A two-dimensional donor with Rashba and Dresselhaus couplings, in a Zeeman field

In effective atomic units, H = ½p² + 2σ_xp_y − 0.1σ_z − 1/r, with Pauli matrices σ. The Rashba and Dresselhaus constants are 1 and 1, with x along [110]. Enclose E, the lowest level with J_z = L_z + σ_z/2 ≡ 1/2 mod 2, in the 2D continuum.

Bounds, including intermediate ones, are rounded outwards (lower ones down, upper ones up). Gaps and percentages come from the printed numbers.

Without the attraction, H₀ has the lowest band ½p² − √((2p_y)² + 0.1²). At its minimum the spin makes an angle with the field whose cosine is 0.025, and the energy is E₀ = −2²/2 − 0.1²/8 = −2.00125.

Absorbing the coupling into a matrix gauge field costs at most 4/2, so the diamagnetic inequality gives E ≥ −2 − 2 − 0.1 = −4.1. Giving 0.245p² to the attraction puts its lowest level in this sector, n = 1/2, at −2/0.49. Then the band of H₀ − 0.245p² starts at −2²/1.02 − 0.51·0.1²/8 ≥ −3.923. Together, E ≥ −8.005. From above, the trial function e^(−λr) with n, m, spin = 1/2, 0, ↑ has ⟨H⟩ = 0.5λ² − 2λ − 0.1, and λ = 2 gives E ≤ −2.1.

To prove E ≥ ε, show that H − ε has no negative eigenvalue. For a share t of the kinetic energy, write H − ε = [t(p² + λ²)/2 − 1/r] + W. The bracket is diagonal in the Sturmians, which are Coulomb functions with the common exponent λ and ⟨1/r⟩ = 1. Its entries are tλn − 1, with n = radial nodes + |m| + ½, so only the first few are negative. If W ≥ 0, then W ≥ WP(PWP)⁻¹PW for any projector P (Aronszajn), and with P on a few Sturmians that leaves a finite matrix. For one function φ, with w = ⟨s, Wφ⟩ on each Sturmian s, the determinant changes sign, so that one negative eigenvalue is lifted, if ⟨φ, Wφ⟩ + Σw²/(tλn − 1) < 0. Sturmians left out of a table have w = 0.

Take t = 0.39, λ = 3 and ε = −5.1. Then the band of H₀ − 0.195p² starts at −2²/1.22 − 0.61·0.1²/8 ≥ −3.27946. That is at least ε + tλ²/2 = −3.345, so W ≥ 0. For the single Sturmian φ with n, m, spin = 1/2, 0, ↑,
  Wφ = [0.915/r + 0.6 + 2σ_xp_y − 0.1σ_z]φ.
The table has each operator's element between s and φ at λ = 1. By scaling, w is their sum with the weights 0.6/3 = 0.2, 2 and −0.1/3 ≈ −0.033333, plus 0.915 for s = φ.
s (n, m, spin) | overlap | σ_xp_y | σ_z | w | tλn − 1 | w²/(tλn − 1)
1/2, 0, ↑ | 1/2 | 0 | 1/2 | 0.9983 | −0.415 | −2.401
3/2, 0, ↑ | −1/2 | 0 | −1/2 | −0.08333 | 0.755 | 0.0092
3/2, 1, ↓ | 0 | √2/4 | 0 | 0.7071 | 0.755 | 0.6622
3/2, −1, ↓ | 0 | −√2/4 | 0 | −0.7071 | 0.755 | 0.6622
The last column and ⟨φ, Wφ⟩ = 0.9983 add up to −0.069 < 0. That lifts the bracket's only negative entry, so E ≥ −5.1.

A mixture φ = Σ c·s does better, at t = 0.3, λ = 3 and ε = −4.37. Then the band of H₀ − 0.15p² starts at −2²/1.4 − 0.7·0.1²/8 ≥ −2.85802. That covers ε + tλ²/2 = −3.02. With ⟨X⟩ for ⟨s, Xφ⟩ at λ = 3,
  w = ⟨s, Wφ⟩ = 2.1·n·c − 0.13⟨1⟩ + 2⟨σ_xp_y⟩ − 0.1⟨σ_z⟩.
s (n, m, spin) | c | ⟨1⟩ | ⟨σ_xp_y⟩ | ⟨σ_z⟩ | w | tλn − 1 | w²/(tλn − 1)
1/2, 0, ↑ | 6 | 1.0000 | −0.70711 | 1.0000 | 4.6558 | −0.55 | −39.412
3/2, 0, ↑ | 0 | −1.0000 | 0 | −1.0000 | 0.23000 | 0.35 | 0.151
3/2, 1, ↓ | −1 | −0.50000 | 2.1213 | 0.50000 | 1.1076 | 0.35 | 3.5051
3/2, −1, ↓ | 1 | 0.50000 | −2.1213 | −0.50000 | −1.1076 | 0.35 | 3.5051
5/2, 0, ↑ | 0 | 0 | 0.70711 | 0 | 1.4142 | 1.25 | 1.6000
5/2, 1, ↓ | 0 | 0.288675 | 0 | −0.288675 | −0.0086603 | 1.25 | 6.00e-5
5/2, −1, ↓ | 0 | −0.288675 | 0 | 0.288675 | 0.0086603 | 1.25 | 6.00e-5
5/2, 2, ↑ | 0 | 0 | −0.86603 | 0 | −1.7321 | 1.25 | 2.4001
5/2, −2, ↑ | 0 | 0 | −0.86603 | 0 | −1.7321 | 1.25 | 2.4001
Here Σ cw = 25.72 and the last column sums to −25.85. Their total is negative, so E ≥ −4.37.

Now P takes all Sturmians with n ≤ N. The upper bound is Rayleigh–Ritz's in the same shells, with its own λ, and both are checked in interval arithmetic.
N | functions | λ | t | lower | upper | gap/binding | seconds, given λ
1/2 | 1 | 3 | 0.39 | −5.04 | −2.1 | 1.4 | 0.01
3/2 | 4 | 2.9 | 0.32 | −4.30 | −3.60 | 0.34 | 0.009
5/2 | 9 | 2.9 | 0.297 | −4.099 | −3.941 | 0.078 | 0.01
9/2 | 25 | 2.9 | 0.29 | −4.0393 | −4.0322 | 0.0035 | 0.01
13/2 | 49 | 2.9 | 0.289 | −4.036723 | −4.03644 | 1.4e-4 | 0.02
19/2 | 100 | 2.9 | 0.289 | −4.0366250 | −4.0366231 | 9.3e-7 | 0.03
The binding energy obeys 2.0353731 ≤ E₀ − E ≤ 2.0353750, and relative gaps use its lower end. The earlier lower bounds fall short of the best upper one by 3.1% (diamagnetic inequality), 195% (shared kinetic energy), 52% (one-function projection) and 16% (mixture).

Perturbation theory from −2 adds −0.1 at first order, and −2 (|m| = 1) at second order. Its total, −4.1000, is below the best lower bound by 3.1% of the binding energy.

Keeping only the lowest angular momenta, at N = 13/2 and the same λ, with t searched afresh:
max abs(m) | its weight in ψ at N = 19/2 (uncertified) | lower | upper
0 | 0.6223 | −5.1 | −2.0
1 | 0.2978 | −4.29 | −3.69
2 | 0.0646 | −4.092 | −3.973
3 | 0.0123 | −4.0460 | −4.024
4 | 0.0024 | −4.0384 | −4.0342

The best Ritz function's moments (uncertified), with the first trial's in brackets, are ⟨1/r⟩ ≈ 4.05 (4.00), ⟨r⟩ ≈ 0.493 (0.500), ⟨σ_xp_y⟩ ≈ −1.97 (0) and ⟨σ_z⟩ ≈ 0.379 (1.00).

Varying a factor on the coupling:
factor | E₀ | binding at least | at most
0.3 | −349/1800 | 2.0747 | 2.0748
0.7 | −0.9826 | 2.0540 | 2.0541
1 | −2.00125 | 2.0353 | 2.0354
1.4 | −3.921 | 2.0196 | 2.0199

The sector's lowest level of H + gσ_z is concave in g, and its slope is the mean ⟨σ_z⟩. So the chords between lower bounds at ±g and E ≤ −4.0366231 enclose that mean.
g | lower at g | lower at −g | mean ≥ | ≤
0.03 | −4.0253731 | −4.0481015 | 0.3750 | 0.3827
0.003 | −4.0354899 | −4.0377626 | 0.3777 | 0.3799
0.0003 | −4.0365116 | −4.0367389 | 0.371 | 0.386